Two-mode Rabi model with a Kerr term: lowest level of a sector

A doublet (σz = ±1, σ₊ = σ₋† = |↑⟩⟨↓|) couples to untruncated oscillators a and b. In units of a's quantum,
H = a†a + b†b + 2.5σz + 0.5a†²a² + 0.1(ab + a†b†)(σ₊ + σ₋).
Enclose the lowest energy E among the states that H connects to |0,0,↓⟩ (no quanta in a, none in b).

Bounds and percentage ranges are rounded outwards (lower ends down, upper ends up). Gaps, misses and percentage errors come from the printed numbers.

abσ₊ annihilates |0,0,↓⟩, and a†b†σ₊ and a†b†σ₋ alternately generate |0,0,↓⟩, |1,1,↑⟩, |2,2,↓⟩, |3,3,↑⟩, |4,4,↓⟩, …. In this chain d(n) = ⟨n|H|n⟩ and β(n) = ⟨n−1|H|n⟩², counting sites from 0.
|2j,2j,↓⟩: d(2j) = 2j + 2j − 2.5 + 0.5(2j)(2j−1) = 2j² + 3j − 2.5, β(2j) = 0.01(2j)².
|2j+1,2j+1,↑⟩: d(2j+1) = (2j+1) + (2j+1) + 2.5 + 0.5(2j+1)(2j) = 2j² + 5j + 4.5, β(2j+1) = 0.01(2j+1)².
Thus d = −2.5, 4.5, 2.5, 11.5, 11.5, 22.5, 24.5, 37.5, … and β = 0, 0.01, 0.04, 0.09, 0.16, 0.25, 0.36, 0.49, ….

For any weight q > 0, a link can lower the energy by at most qψ(n)² + (β/q)ψ(n−1)², by a completed square. So H ≥ diag R, with R(n) = d(n) − q(n) − β(n+1)/q(n+1) and q(0) = 0. The weights q(2j) = 2j and q(2j+1) = 4(2j+1) give
R(2j) = 2j² + 3j − 2.5 − 2j − 0.0025(2j+1) = 2j² + 0.995j − 2.5025,
R(2j+1) = 2j² + 5j + 4.5 − 4(2j+1) − 0.01(2j+2) = 2j² − 3.02j + 0.48.
So R = −2.5025, 0.48, 0.4925, −0.54, 7.4875, … and E ≥ R(0) = −2.5025.

Now keep sites 0 to 3 exact. For the tail, q(2j) = 2(2j) and q(2j+1) = 4(2j+1) give
R(2j) = 2j² + 3j − 2.5 − 2(2j) − 0.0025(2j+1) = 2j² − 1.005j − 2.5025,
R(2j+1) = 2j² + 5j + 4.5 − 4(2j+1) − 0.005(2j+2) = 2j² − 3.01j + 0.49.
Beyond site 3, R(n) ≥ R(5) = 2.47 ≥ x = −2.5016, so there the pivots of H − x, eliminated inwards by p(n) = d(n) − x − β(n+1)/p(n+1), are at least q(n). From q(4) = 8, rounding down:
p(3): 14.0016 − 0.16/8 → 13.9816
p(2): 5.0016 − 0.09/13.9816 → 4.9951
p(1): 7.0016 − 0.04/4.9951 → 6.9935
p(0): 0.0016 − 0.01/6.9935 → 0.0001
All are positive, so E ≥ −2.5016. The state ψ = (200, −3) has Σψ² = 40009 and Σdψ² = −100000 + 40.5 = −99959.5, and the links subtract 2(600√0.01) ≥ 120, so ⟨H⟩ ≤ (−99959.5 − 120)/40009 ≤ −2.5014.

The coupling lowers the level by S = d(0) − E ≈ 0.00143. Each row is a separate certificate, whose pivots keep more digits than the worked ones.
last site kept | lower (pivots) | upper (chain cut there) | gap/S | time
1 | −2.5014304 | −2.5014282 | 0.0015 | 4 ms
2 | −2.5014299156 | −2.5014299130 | 1.8e-6 | 4 ms
3 | −2.5014299152 | −2.5014299151 | 7.0e-8 | 3 ms

The bound −2.5025 misses by 75% of S, of which 57% is ⟨R⟩ − R(0) and 43% the dropped squares. Uncertified, ⟨a†a⟩ ≈ 2.05e-4, ⟨b†b⟩ ≈ 2.05e-4 and ⟨σz⟩ ≈ −1.000.

Second-order perturbation theory about site 0 gives −2.5 − 0.01/7 ≈ −2.50142857143, which is too high by 0.094% of S. Fourth order adds (0.01/7²)(0.01/7 − 0.04/5) ≈ −0.00000134111, and the sum, −2.50142991254, is too high by 1.7e-4% to 1.9e-4% of S. Without the odd links (rotating-wave approximation) the lowest level is the unpaired |0,0,↓⟩, at −2.5, which is too high by 100% of S.

With the couplings scaled by λ, new round weights, and the miss and S taken from each row's upper bound:
λ | bound from the least R | E | its miss/S
0.25 | −2.5002500 | [−2.5000893, −2.5000892] | 180%
0.5 | −2.500625 | [−2.500358, −2.500357] | 75%
1.5 | −2.50563 | [−2.50323, −2.50322] | 75%
2 | −2.51000 | [−2.50574, −2.50573] | 75%
3 | −2.52250 | [−2.51297, −2.51296] | 74%